Stark shift of 2-bromopropionitrile at 20 kV/cm

Treat 2-bromopropionitrile (SMILES CC(Br)C#N) as a rigid rotor with principal axes a, b and c, ignoring nuclear spin and any torsion or inversion (whose tunnelling can average away a component of a real dipole). Its calculated dipole (B3LYP/def2-SVPD) is 1.21 D along the a axis, 3.28 D along the b axis and 1.03 D along the c axis. With no angular momentum about the field, a state is a function of the field's direction n = (x, y, z) in the frame (a, b, c). In GHz, with its rounded rotational constants, a coupling of 0.5034 per D·kV/cm and L = −i n×∇ on the unit sphere,

H = 5.29 L_x² + 2.03 L_y² + 1.54 L_z² − 12.2x − 33y − 10.4z.

Bound its lowest eigenvalue E, and how well 20 kV/cm orients the dipole. All claims are about this model, not about experiment.

Bounds, including derived ones and any figure marked "at least", are rounded outwards (lower ones down, upper ones up), and the field term's minimum is rounded down. Gaps and percentages come from the printed bounds.

The field term alone gives E ≥ −36.6879. To use the kinetic energy, take Barta's bound E ≥ min Hψ/ψ with ψ = exp(k·n). The linear part of this local energy is (3.57k_x − 12.2)x + (6.83k_y − 33)y + (7.32k_z − 10.4)z, and the rest is −5.29(n×k)_x² − 2.03(n×k)_y² − 1.54(n×k)_z². Cancelling the linear part, with k ≈ (3.42, 4.83, 1.42), proves E ≥ −158, worse than before. The better choice k = (0.7, 1.56, 0.48) has

Hψ/ψ ≈ −9.701x − 22.345y − 6.886z − 4.215x² + 3.363xy + 1.364xz − 1.973y² + 7.922yz − 13.868z².

Add 15.09(x² + y² + z² − 1), which is zero, and complete the squares:

10.87(x + 0.1546y + 0.06272z − 0.446)² + 12.86(y + 0.2999z − 0.8107)² + 0.02246(z − 0.5902)² − 25.711.

Done in exact fractions, this gives E ≥ −25.72.

From above, k = (1, 2.1, 0.64) has |⟨n⟩| = coth 2|k| − 1/(2|k|) = 0.792865, with |k| = 2.41238, and energy (0.792865/2.41238)(1.785·1² + 3.415·2.1² + 3.66·0.64² − 12.2·1 − 33·2.1 − 10.4·0.64). Hence E ≤ −22.94.

For a convergent ladder, keep the spherical harmonics up to J, and within the rest replace the field term by its minimum, about −36.6879. That lowers H and leaves only shell J + 1 coupled; higher shells lie above 1.54(J + 2)(J + 3) − 36.6879. At J = 0 the coupled levels solve E = −12.2²/[3(−33.12 − E)] − 33²/[3(−29.86 − E)] − 10.4²/[3(−29.37 − E)], and the bound is the least of all these.

J | lower | Ritz (upper) | gap/|E| | time
0 | −42 | 0 | 181% | 6 ms
1 | −34 | −18 | 69% | 5 ms
2 | −26.1 | −22.3 | 16% | 5 ms
3 | −23.37 | −23.12 | 1.1% | 7 ms
4 | −23.221 | −23.209 | 0.052% | 9 ms
5 | −23.21586 | −23.21547 | 0.0017% | 10 ms
6 | −23.215719 | −23.215709 | 4.3×10⁻⁵% | 10 ms
7 | −23.215716 | −23.215715 | 4.3×10⁻⁶% | 10 ms

So the exponentials miss E by 11% from below and 1.2% from above, and the ladder passes them at J = 3 and J = 3. Second-order perturbation theory, −(12.2²/3.57 + 33²/6.83 + 10.4²/7.32)/3 = −72.0, is too low by at least 48. Harmonic libration about the field, with quanta 10.78 and 19.01, gives half their sum less 36.6879, or −21.79, too high by at least 1.4. Taken alone, the dipole along a gives [−6.5347, −6.5346], the dipole along b gives [−20.015, −20.014] and the dipole along c gives [−3.6941, −3.6940]; their sum is too low by at least 7.0.

E is concave in the field, and its slope against the relative field is −√(12.2² + 33² + 10.4²)⟨cos⟩, for the angle between dipole and field. At 19.8 and 20.2 kV/cm it is at least −22.92408 and −23.50775, against at most −23.21571 midway. So (−22.92408 + 23.21571)/0.01 ≤ √(12.2² + 33² + 10.4²)⟨cos⟩ ≤ (−23.21571 + 23.50775)/0.01, and for 2-bromopropionitrile ⟨cos⟩ lies in [0.7948, 0.7961]. The last Ritz state has ⟨n⟩ = (0.316, 0.701, 0.213), uncertified, for a dipole along (0.333, 0.899, 0.283). The next eigenvalue of this H, 3.57 above E without a field, lies in [−12.59510, −12.59508] by the last row's matrices, which is 10.6206 to 10.6207 above it.

Gaps and ratios use the printed bounds unless stated. Intermediate decimals and uncertified values are each rounded from full precision. The comparisons with E use the table's best bounds, which are tighter than the worked exponentials'.